Is there a gap in a qutrit chain with the moves 01 ↔ 10, 02 ↔ 11 ↔ 20 and 12 ↔ 21?

Each site of an infinite chain has the states |0⟩, |1⟩, |2⟩, and H = Σhᵢ, where hᵢ acts on 2 consecutive sites as 2P₁ + P₂ + 2P₃ + P₄, with orthogonal projectors on
P₁: |01⟩ − 3|10⟩
P₂: |02⟩ − |11⟩ + 2|20⟩
P₃: 3|12⟩ + 2|21⟩
P₄: |22⟩
Bound Δ, the infimum of the positive spectrum over all finite defects and domain walls between zero-energy states.

All bounds are rounded outwards (lower ones down, upper ones up). The percentage width comes from the printed bounds, as does the percentage after “at least”, which is rounded down.

The moves conserve the count N(1) + 2N(2). Up to period 3, the repeating pattern on which no term acts is 0.

Upper bounds. H maps a finite defect in such patterns only to other shapes and positions of it, and any positive level among these is at least Δ (z is the Bloch phase per step, tried at ±1). A search of hundreds of defects for low levels gave these examples:
- …000 1 000… only hops, in steps of 1. On it 5H = 10 − 3z − 3z⁻¹. At z = 1 this is 4/5.
- …000 2 000… reaches more than 1000 shapes. Keeping 3, 10, 40, 200, 1000 of them, always adding the narrowest neighbour (widths up to 3, 10, 40, 200, 1000), and minimizing ⟨H²⟩/⟨H⟩, which ignores zero modes, gives Δ ≤ 0.152873, 0.152873, 0.152873, 0.152873, 0.152873, the last at z = −1.

On 3 sites, h₁+h₂ splits the strings on which it acts into connected classes:
001 010 100: [[1,−3,0], [−3,10,−3], [0,−3,9]]/5, eigenvalues 0, 7/5, 13/5
002 011 020 101 110 200: [[5,−5,10,0,0,0], [−5,11,−10,−18,0,0], [10,−10,25,0,−5,10], [0,−18,0,60,−18,0], [0,0,−5,−18,59,−10], [0,0,10,0,−10,20]]/30, characteristic polynomial x²(900x⁴ − 5400x³ + 10976x² − 8852x + 2285), eigenvalues 0 (×2), 0.490, 1.19, 1.60, 2.72
012 021 102 111 120 201 210: [[618,360,−234,0,0,0,0], [360,305,0,−65,0,130,0], [−234,0,767,−65,130,0,0], [0,−65,−65,130,−130,−130,0], [0,0,130,−130,800,0,360], [0,130,0,−130,0,338,−234], [0,0,0,0,360,−234,942]]/390, eigenvalues 0, 0.115, 0.737, 1.30, 1.93, …
022 112 121 202 211 220: [[91,−13,0,26,0,0], [−13,121,72,−26,0,0], [0,72,156,0,72,0], [26,−26,0,65,−13,26], [0,0,72,−13,61,−26], [0,0,0,26,−26,130]]/78, eigenvalues 0.0269, 0.545, 1.04, 1.51, …
122 212 221: [[31,12,0], [12,26,12], [0,12,21]]/13, characteristic polynomial (x − 2)(169x² − 676x + 363), eigenvalues (26 − √313)/13, 2, (26 + √313)/13
222: 2

A short certificate, checked exactly, is M = 0.4{h₁,h₂} + 0.45{h₂,h₃} + 0.15{h₃,h₄} + 0.6{h₁,h₃} + 0.4{h₂,h₄} + {h₁,h₄} + ΣᵢΣ_P aᵢ(P) g(P) Pᵢ ≥ 0, where h = Σg(P) P:
projector | g | a₁, a₂, a₃, a₄ | g − Σa
P₁ | 2 | 0.15, 1, 0.65, 0.13 | 0.07
P₂ | 1 | 0.2, 0.32, 0.3, 0.11 | 0.07
P₃ | 2 | 0.3, 0.9, 0.6, 0.13 | 0.07
P₄ | 1 | −0.05, 0.4, 0.45, 0.13 | 0.07
The anticommutators have total weight 1 at each distance up to 3, as in H², and farther terms commute and have products ≥ 0. So the translates of M add up to at most H² − 0.07H, and Δ ≥ 0.07.

Lower bounds. Let εₘ be the least nonzero level of m consecutive terms with open ends. Terms more than 1 apart commute, so their products are ≥ 0, and ‖h‖ ≤ 2. Squaring the block and adding its translates, as Knabe did, then gives Δ ≥ (mεₘ − 2)/(m − 1), which no length below makes positive. More flexibly, a semidefinite program makes Σᵢⱼhᵢhⱼ/(m − |i − j|) − γΣhᵢ/m + Y⊗1 − 1⊗Y ≥ 0 on the block, where Y acts on the excited states of m − 1 terms, within each class of strings that they connect. Over all translates Y cancels and only distant products are missing, so H² ≥ γH and Δ ≥ γ.
m | largest matrix | εₘ ≥ | in the class of | unknowns in Y | γ | seconds
2 | 7 | 0.0268 | 022 | 4 | fails (≈ −1.0) | 0.02
3 | 19 | 0.0230 | 0022 | 62 | 0.137 | 0.05
4 | 51 | 0.0221 | 00022 | 554 | 0.152872 | 0.2
5 | 141 | 0.0219 | 000022 | – | not run | 0.04

What mattered at m = 4. Each version of that inequality is limited by a worst block state (uncertified), whose products at distance 0, 1, … add up to about the best γ, in units of its energy. With Y = 0 it has <1, 2, 42, 56% of its energy on successive terms, whereas Y forces equal shares.
version | % of its energy in the leading parts of h | products by distance | γ
Y = 0 | P₂: 44, P₃: 36, P₁: 20 | 1.556, −1.954, 0.054, 0.002 | none
no products beyond distance 1 | P₂: 38, P₃: 38, P₁: 23, P₄: 1 | 1.604, −1.623 | none
full | P₂: 91, P₁: 9 | 1.089, −0.968, 0.032, ≈0 | 0.152872

So 0.152872 ≤ Δ ≤ 0.152873, a width of under 0.001% of the upper bound. The level ε₅ ≤ 0.0220, with ≈0, <1, 3, 52, 45% of its energy on successive terms, lies at least 85% below Δ: the ends put it inside the bulk gap.